Weighted Anderson clusters for the spin-(3/2, ½) Heisenberg asymmetric sawtooth chain

Each cell n ∈ ℤ has spins aₙ and bₙ of lengths 3/2 and ½ (ħ = 1), and

H = Σₙ [aₙ·bₙ + 1.5 bₙ·aₙ₊₁ + 2 aₙ·aₙ₊₁].

Bound the ground-state energy per cell, e, by sharing each coupling among its copies in a finite cluster, equally and then optimally.

Gaps come from the printed, rounded bounds.

If the translates of K add up to H, then e is at least K's lowest level. All bounds are verified and rounded outwards. On the consecutive sites a₁, b₁, a₂, equal shares give

K = a₁·b₁ + (3/2) b₁·a₂ + 2 a₁·a₂.

For total spin ½, with a₁ + b₁ of length 1 or 2, the matrix is [[−105/16, −√15/16], [−√15/16, −123/16]]. The sectors of K begin at −(57 + 2√6)/8 ≈ −7.7374 for total spin ½ (2 multiplets), −(33 + 4√3)/8 ≈ −4.991 for 3/2 (2), (7 − 2√22)/8 ≈ −0.298 for 5/2 (2) and 6.375 for 7/2 (1). So e ≥ −7.738.

On the consecutive sites a₁, b₁, a₂, b₂, a₃ (written a₁…a₃), equal shares give

K = (1/2) (a₁·b₁ + a₂·b₂) + (3/4) (b₁·a₂ + b₂·a₃) + a₁·a₂ + a₂·a₃.

The lowest sectors of K begin at −6.531 for total spin ½ (8 multiplets), −6.6271 for 3/2 (13), −5.935 for 5/2 (12) and −2.800 for 7/2 (8). So e ≥ −6.628.

The lowest multiplet has ⟨a₁·b₁⟩ = 0.73 and ⟨a₂·b₂⟩ = 0.66; ⟨b₁·a₂⟩ = −0.85 and ⟨b₂·a₃⟩ = −1.21; ⟨a₁·a₂⟩ = −3.03 and ⟨a₂·a₃⟩ = −2.74. To first order, moving part of a positive coupling to a copy with a higher mean raises the level. Optimizing and rounding gives

K = 0.75 a₁·b₁ + 0.25 a₂·b₂ + 1.25 b₁·a₂ + 0.25 b₂·a₃ + a₁·a₂ + a₂·a₃.

The lowest sectors of K begin at −6.160 for total spin ½, −6.5165 for 3/2, −6.411 for 5/2 and −3.189 for 7/2. So e ≥ −6.517. This cluster's −6.516 in the table below uses the shares before rounding.

Matrix-product states of bond dimension χ give e ≤ −5.932 (χ = 2), −6.138 (χ = 4), −6.188 (χ = 8), −6.199 (χ = 16), −6.203 (χ = 32) and −6.204 (χ = 48). For 8 of the 13 clusters tried, picked by their results, the table has the lower bound with equal shares, that level's total spin, and the bound with optimized shares. A gap is the distance to −6.204 as a fraction of |e| ≈ 6.204.

cluster | spins | states | equal shares | total spin | gap | optimized | gap | time
a₁b₁a₂ | 3 | 32 | −7.738 | ½ | 25% | −7.738 | 25% | 0.01 s
b₁…a₃ | 4 | 64 | −7.874 | 1 | 27% | −7.738 | 25% | 0.01 s
a₁…a₃ | 5 | 256 | −6.628 | 3/2 | 6.8% | −6.516 | 5.0% | 0.03 s
a₁…b₃ | 6 | 512 | −7.181 | 1 | 16% | −6.496 | 4.7% | 0.04 s
a₁…a₄ | 7 | 2048 | −6.613 | ½ | 6.6% | −6.467 | 4.2% | 0.1 s
a₁…b₄ | 8 | 4096 | −6.946 | 1 | 12% | −6.466 | 4.2% | 0.2 s
b₁…b₅ | 9 | 8192 | −6.993 | ½ | 13% | −6.452 | 4.0% | 0.4 s
a₁…a₅ | 9 | 16384 | −6.454 | 3/2 | 4.0% | −6.333 | 2.1% | 0.8 s

So −6.333 ≤ e ≤ −6.204. The lower bound comes from the row a₁…a₅, by a separate certificate that is not printed. The cluster b₁…b₅, which cuts a₁·b₁, a₁·a₂ on the left and b₅·a₆, a₅·a₆ on the right, leaves an optimized gap of 0.248, which is 1.9 times the 0.129 of a₁…a₅, which cuts b₀·a₁, a₀·a₁ on the left and a₅·b₅, a₅·a₆ on the right. On a₁…a₄ optimizing gains 0.146. With the rest kept equal, reweighting aₙ·bₙ alone recovers under 0.1% of the unrounded gain; bₙ·aₙ₊₁ alone, 21%; aₙ·aₙ₊₁ alone, 60% (separate gains need not add up).

On a₁…a₅, the rounded shares below, listed from left to right, prove e ≥ −6.346. This cluster's −6.333 in the table above uses the shares before rounding. At the optimum, some state of the lowest level gives all copies of a term one mean. The means are uncertified.

term | copies' means at equal shares | new shares | common mean at the optimum | trial state
aₙ·bₙ | 0.72, 0.65, 0.62, 0.67 | 0.32, 0.38, 0.22, 0.08 | 0.660 | 0.651
bₙ·aₙ₊₁ | −0.86, −1.10, −0.90, −1.21 | 0.43, 0.56, 0.45, 0.06 | −1.028 | −1.035
aₙ·aₙ₊₁ | −3.13, −2.52, −2.65, −2.88 | 0.34, 0.71, 0.64, 0.31 | −2.725 | −2.652

Periodic rings have the uncertified energies per cell −4.9125 for 3 cells (above [−6.333, −6.204]), −6.4372 for 4 (below) and −5.8517 for 5 (above).

With coupling J on aₙ·aₙ₊₁, the cluster a₁…a₃ has these rounded best shares. The upper bounds use χ ≤ 16.

J | equal-share bound | shares of aₙ·bₙ | bₙ·aₙ₊₁ | aₙ·aₙ₊₁ | e ≥ | e ≤
0.5 | −2.629 | 0.55, 0.45 | 1, 0.5 | 0.25, 0.25 | −2.627 | −2.567
1 | −3.842 | 0.6, 0.4 | 1.1, 0.4 | 0.5, 0.5 | −3.819 | −3.676
3 | −9.553 | 1, 0 | 1.5, 0 | 1.5, 1.5 | −9.375 | −8.907
4 | −12.517 | 1.29, −0.29 | 1.71, −0.21 | 2, 2 | −12.285 | −11.672